Lower bounds from smaller clusters, for charges (−2, −2, −1, +5) of masses (5, 5, 3, 1) in a plane

Four point charges move in a continuous plane, with H = Σ pᵢ²/2mᵢ + Σᵢ<ⱼ qᵢqⱼ/rᵢⱼ and ħ = 1. Particles 1 to 4 have charges −2, −2, −1, +5 and masses 5, 5, 3, 1. E is the bottom of the spectrum, at zero total momentum, with identical particles symmetric in space. Labels such as 14 name groups of particles. Bound E by splitting H.

Bounds are rounded outwards (lower ones down, upper ones up). Gaps, and percentages of them, come from the printed numbers.

If H is split into pieces, E is at least the sum of their ground energies. An attraction −g/r with kinetic energy νk²/2, where the momentum k is conjugate to the separation, has the ground energy −2g²/ν. An isolated pair has ν = 1/mᵢ + 1/mⱼ:
attracting pairs | g | ν | energy alone
14, 24 | 10 | 1.2 | −500/3
34 | 5 | 4/3 | −37.5

Drop the repulsions (12, 13, 23) and divide each particle's kinetic energy equally among its attractions. Rounded down, the pairs get ν₁₄ = ν₂₄ = 8/15; ν₃₄ = 2/3, so E ≥ −2[2 × 100/(8/15) + 25/(2/3)] = −825.00. Better, particle 4 gives 0.49 to 14, 0.49 to 24 and 0.02 to 34. Then ν₁₄ = ν₂₄ = 0.69; ν₃₄ = 0.3533, and E ≥ −2[2 × 100/0.69 + 25/0.3533] ≥ −721.24.

At zero total momentum p₁ can be eliminated, and any combination Σcₙpₙ with cⱼ − cᵢ = 1 (and c₁ = 0) is conjugate to the separation of i and j. A semidefinite program picks
k₁₄ = 0.47p₂ + 0.4p₃ + p₄, ν₁₄ = 0.897
k₂₄ = −0.47p₂ − 0.07p₃ + 0.53p₄, ν₂₄ = 0.897
k₃₄ = −0.74p₃ + 0.26p₄, ν₃₄ = 0.686
To three decimals, Σνk² is 0.396p₂² + 0.524p₃² + 1.195p₄² + 0.396p₂·p₃ + 0.396p₂·p₄ + 0.387p₃·p₄, and twice the kinetic energy is 0.4p₂² + 0.533p₃² + 1.2p₄² + 0.4p₂·p₃ + 0.4p₂·p₄ + 0.4p₃·p₄. Unrounded, the latter minus the former is positive semidefinite. So E ≥ −2[2 × 100/0.897 + 25/0.686] ≥ −518.82.

A triple can also keep part of a repulsion. Each takes a positive part of the kinetic form, which fixes its three ν (rounded here, with their shares of the isolated values; the rest of each is spent in triples that lack that pair). Its energy is at least inf (hφ)/φ for its Hamiltonian h and any φ > 0 (Barta). Here log φ is a polynomial of 255 terms in compactified distances, and Bernstein expansions verify the infimum. With optimized shares:
124: potential −8.3/r₁₄ − 8.3/r₂₄ + 4/r₁₂, with ν₁₄ = 0.9830 (82%), ν₂₄ = 0.9830 (82%), ν₁₂ = 0.2685 (67%). Its pair 14 alone would have −140.2, and the triple is above −235.561.
134 (and likewise 234): potential −1.7/r₁₄ − 2.5/r₃₄ + 2/r₁₃, with ν₁₄ = 0.1853 (15%), ν₃₄ = 0.4291 (32%), ν₁₃ = 0.1463 (27%). Its pair 14 alone would have −31.19, and the triple is above −37.395.
So E ≥ −235.561 − 2 × 37.395 ≥ −310.36.

From above, 200 correlated Gaussians give E ≤ −298.22, in ball arithmetic. Relative to that energy:
pieces | E ≥ | gap | seconds
pairs, equal shares | −825.00 | 177% | –
pairs, tuned shares | −721.24 | 142% | –
pairs, mixed momenta | −518.82 | 74% | 0.02
triples | −310.36 | 4.1% | 120
Thus −310.36 ≤ E ≤ −298.22, from the row for triples. Triples close 94% of the gap that pairs leave.

The rest is uncertified. The triples' own trial energies add up to −307.21, so up to about 26% of their gap comes from bounding them, and the rest from the splitting. With the repulsions dropped, the best triples would give about −492. In the Gaussian state the repulsion is 88.0 (12) and 37.4 (13, 23), or 57% of the pairs' gap of 220.60. Each triple's mean in that state exceeds its bound. The last column is the loss, relative to |E|, of the best splitting without that triple and its copies.
triple | mean | excess, over all copies | loss without it
124 | −232.451 | 3.110 | 43%
134 (×2) | −32.887 | 9.016 | 22%

The relaxations' optimal ⟨1/r⟩, beside the Gaussian state's:
pairs | coupling | pairs' optimum | triples' optimum | Gaussians
12 | +4 | dropped | 21 | 22.0
13, 23 | +2 | dropped | 10 | 9.36
14, 24 | −10 | 44.6 | 33 | 33.5
34 | −5 | 29.2 | 15 | 10.6